Enclosing the natural occupation numbers of NCl⁻

NCl⁻ has a bond of 1.79 Å, with z pointing from N to Cl. Ĥ is the Coulomb Hamiltonian of 9 electrons (16 more are frozen) in 6 orbitals: 2π⁴ 7σ² 3π³ of Hartree–Fock (ROHF) in aug-cc-pVDZ, and the virtual combination with the largest summed exchange integrals with them. Its rounded integrals define a finite-basis problem, not the continuum one. Energies are in mEh, with totals counted from E(ROHF) = −513.858 Eh. The spin-averaged Fock levels are 2π −261/−242, 7σ −240 (57% on Cl), 3π −91/117 and 8σ 681 (68% on N). Percentages are uncertified weights of orbitals on atoms and, below, of vectors in excitations i → a of the ROHF determinant (only the largest are listed).

ψ is the lowest of 18 ²B₂ states (in C₂v), and n₁ ≥ … ≥ n₆ are the eigenvalues of its spin-summed one-electron density matrix. Given sharp floors L under its energy and β under the next level, bound them from the energies E and occupations of trial states φ: Ritz vectors in the Hartree–Fock determinant's Krylov spaces. Bounds are rounded outwards. Widths are taken from the printed bounds; other table entries, intermediate steps and diagnostics use unrounded values.

The margin (±) from Weyl's inequality is rounded up.

The second ²B₂ level (90% 2π → 3π), rounded down, is β = 304. A verified Cholesky factorization of Ĥ − β plus a rank-one term proves that only ψ lies below it (this step needs the whole matrix, and is not timed below). A converged Temple bound gives L ≈ −18.1393. By Eckart, the angle between φ and ψ has sin²θ ≤ (E − L)/(β − L). Half of any orbital's occupation is a probability, sin²α, and no measurement separates two states by more than their angle, so α moves by at most θ. By min–max this holds for each n_k.

Krylov 2 lies 0.84204 above L, so θ ≤ arcsin √(0.84204/322.139) ≈ 0.05115. Its n₆ = 0.0246 has α = 0.1112, so ψ's lies between 2 sin²(0.1112 − θ) and 2 sin²(0.1112 + θ), in [0.007, 0.053]. Its n₄ = 1.9767 has α = 1.4625, so ψ's lies between 2 sin²(1.4625 − θ) and 2 sin²(1.4625 + θ), in [1.949, 1.994]. Weyl's inequality with the trace distance gives only n₆ = 0.0246 ± 0.103, which does not even prove it positive. The last column divides by the uncertified true n₆ = 0.0271.
φ | dimension | ms to find φ | E − L | θ ≤ | true θ (uncertified) | n₄ of φ | of ψ | n₆ of φ | of ψ | width/n₆
ROHF | 1 | <0.1 | 18.1 | 0.240 | 0.13 | 2 | [1.887, 2] | 0 | [0, 0.113] | 4.2
Krylov 2 | 2 | 0.1 | 0.842 | 0.0512 | 0.037 | 1.9767 | [1.949, 1.994] | 0.0246 | [0.007, 0.053] | 1.7
Krylov 4 | 4 | 0.3 | 0.0529 | 0.0129 | 0.011 | 1.9747 | [1.968, 1.981] | 0.0272 | [0.021, 0.034] | 0.48
Krylov 6 | 6 | 0.4 | 0.00492 | 0.00391 | 0.0027 | 1.9748 | [1.9730, 1.9765] | 0.0272 | [0.0254, 0.0291] | 0.14
Krylov 8 | 8 | 0.5 | 4.42×10⁻⁵ | 0.000371 | 0.00026 | 1.9748 | [1.97459, 1.97493] | 0.0271 | [0.02697, 0.02732] | 0.013

With Krylov 8's θ ≤ 0.000371:
occupation | φ's natural orbital | in φ | α | in ψ
n₁ | 91% 2π | 1.99987 | 1.56281 | [1.999860, 1.999884]
n₂ | 91% 3π | 1.99842 | 1.54272 | [1.998381, 1.998465]
n₃ | 100% 2π | 1.99735 | 1.53439 | [1.99729, 1.99741]
n₄ | 100% 7σ | 1.97476 | 1.45823 | [1.97459, 1.97493]
n₅ | 100% 3π | 1.00245 | 0.78662 | [1.0017, 1.0032]
n₆ | 100% 8σ | 0.02714 | 0.11676 | [0.02697, 0.02732]

Between 0.02 and 1.98, a common rule for choosing active orbitals, lie n₄ to n₆, and provably no others. Lowering L by 0.1 would widen n₆ to [0.019, 0.036], by 1 to [0.007, 0.059] and by 10 to [0, 0.165].